Ising star of four spins with a mode that stretches one bond

With Pauli matrices X, Y, Z, and no cut-off on the quanta, whose energy is the unit,
H = h + a†a + gV(a + a†), g = 2,
h = 0.5(X₁ + X₂ + X₃ + X₄) + Z₁Z₂ + Z₁Z₃ + Z₁Z₄,
V = Z₁Z₄.
Enclose the lowest energy E.

Bounds are rounded outwards (lower ones down, upper ones up). Gaps come from the printed numbers.

h has the lowest level −3.449. With |A|² = A†A, dropping |a + gV|² leaves h − 4V² ≥ −7.450, where
V² = 1.
The bound ignores the commutators
C = [h, V] = −i(Y₁Z₄ + Z₁Y₄),
D = [V, C] = −2(X₁ + X₄),
C†C = 2 + 2X₁X₄.

Eigenstates have ⟨[H, Va]⟩ = ⟨(C − V)a − gV²⟩ = 0. Adding cg times this and its adjoint turns the square into |a + g(1 − c)V − gcC|², and leaves h − g²[(1 + c²)V² − c(1 − c)D + c²C†C]. Its lowest level, a lower bound on E for any c, is at least −7.345 at c = 0.02, −7.312 at 0.03, −7.284 at 0.05, −7.420 at 0.1 and −7.807 at 0.15 (near the best of eleven values tried, 9 ms in all). For c = 0.05 the operator is
h − 4.01V² + 0.19D − 0.01C†C = −4.03 + 0.12(X₁ + X₄) + 0.5(X₂ + X₃) + Z₁Z₂ + Z₁Z₃ + Z₁Z₄ − 0.02X₁X₄.

The adiabatic bound works with the coordinate q = (a + a†)/2 instead. The zero-point energy of an oscillator of frequency κ gives a†a ≥ (1 − κ²)q² − (1 − κ)/2, and what is left can be minimized at each q. The lowest level of h + 4qV is concave in q, so it lies above its chords, and its slope is at most 4 in size. At q = −2.4, −2, …, 2.4 it is at least −10.869, −9.276, −7.687, −6.106, −4.549, −3.141, −3.45, −4.933, −6.5, −8.084, −9.674, −11.268, −12.863. With κ = 0.05 the worst piece is −3.298 − 3.985q + 0.9975q² − 0.475, at q ≈ 1.997, so E ≥ −7.754. A finer and wider grid gives −7.753 at κ = 0.05, and a coherent state at q = 2 gives E ≤ −7.267.

Ritz gives −4.889 with 1 quantum, −5.740 with 2, −6.651 with 4, −7.208 with 8 and −7.268846 with 16. From below, E ≥ x if every 16×16 pivot Fₙ = h + n − x − (n + 1)g²VFₙ₊₁⁻¹V is positive, where a completed square shows Fₙ ≥ n/2 for large n. With that and Ritz at 37 quanta, E is in [−7.2688573, −7.2688572] (50 ms). Relative to the shift from h's level (≈ 3.82) the gaps are 4.7% (square), 0.40% (commutator) and 13% (adiabatic).

uncertified means | h | D | C†C
lowest level at c = 0 | −3.45 | 1.63 | 2.67
at c = 0.05 | −3.33 | 0.43 | 2.44
Ritz state, with ⟨a†a⟩ ≈ 4.0 | −3.30 | 0.26 | 2.43

As g varies, with the lower bounds on the left:
g | square | commutator (c) | adiabatic (κ) | E | coherent state
0.5 | −3.700 | −3.671 (0.15) | −3.960 (0.55) | [−3.655, −3.654] | −3.642
1 | −4.450 | −4.362 (0.1) | −4.761 (0.25) | [−4.332, −4.331] | −4.321
1.5 | −5.700 | −5.572 (0.1) | −6.008 (0.1) | [−5.540, −5.539] | −5.535
2 | −7.450 | −7.284 (0.05) | −7.753 (0.05) | [−7.269, −7.268] | −7.267
3 | −12.450 | −12.265 (0.03) | −12.749 (0.05) | [−12.252, −12.251] | −12.251
4 | −19.450 | −19.272 (0.01) | −19.745 (0) | [−19.246, −19.245] | −19.244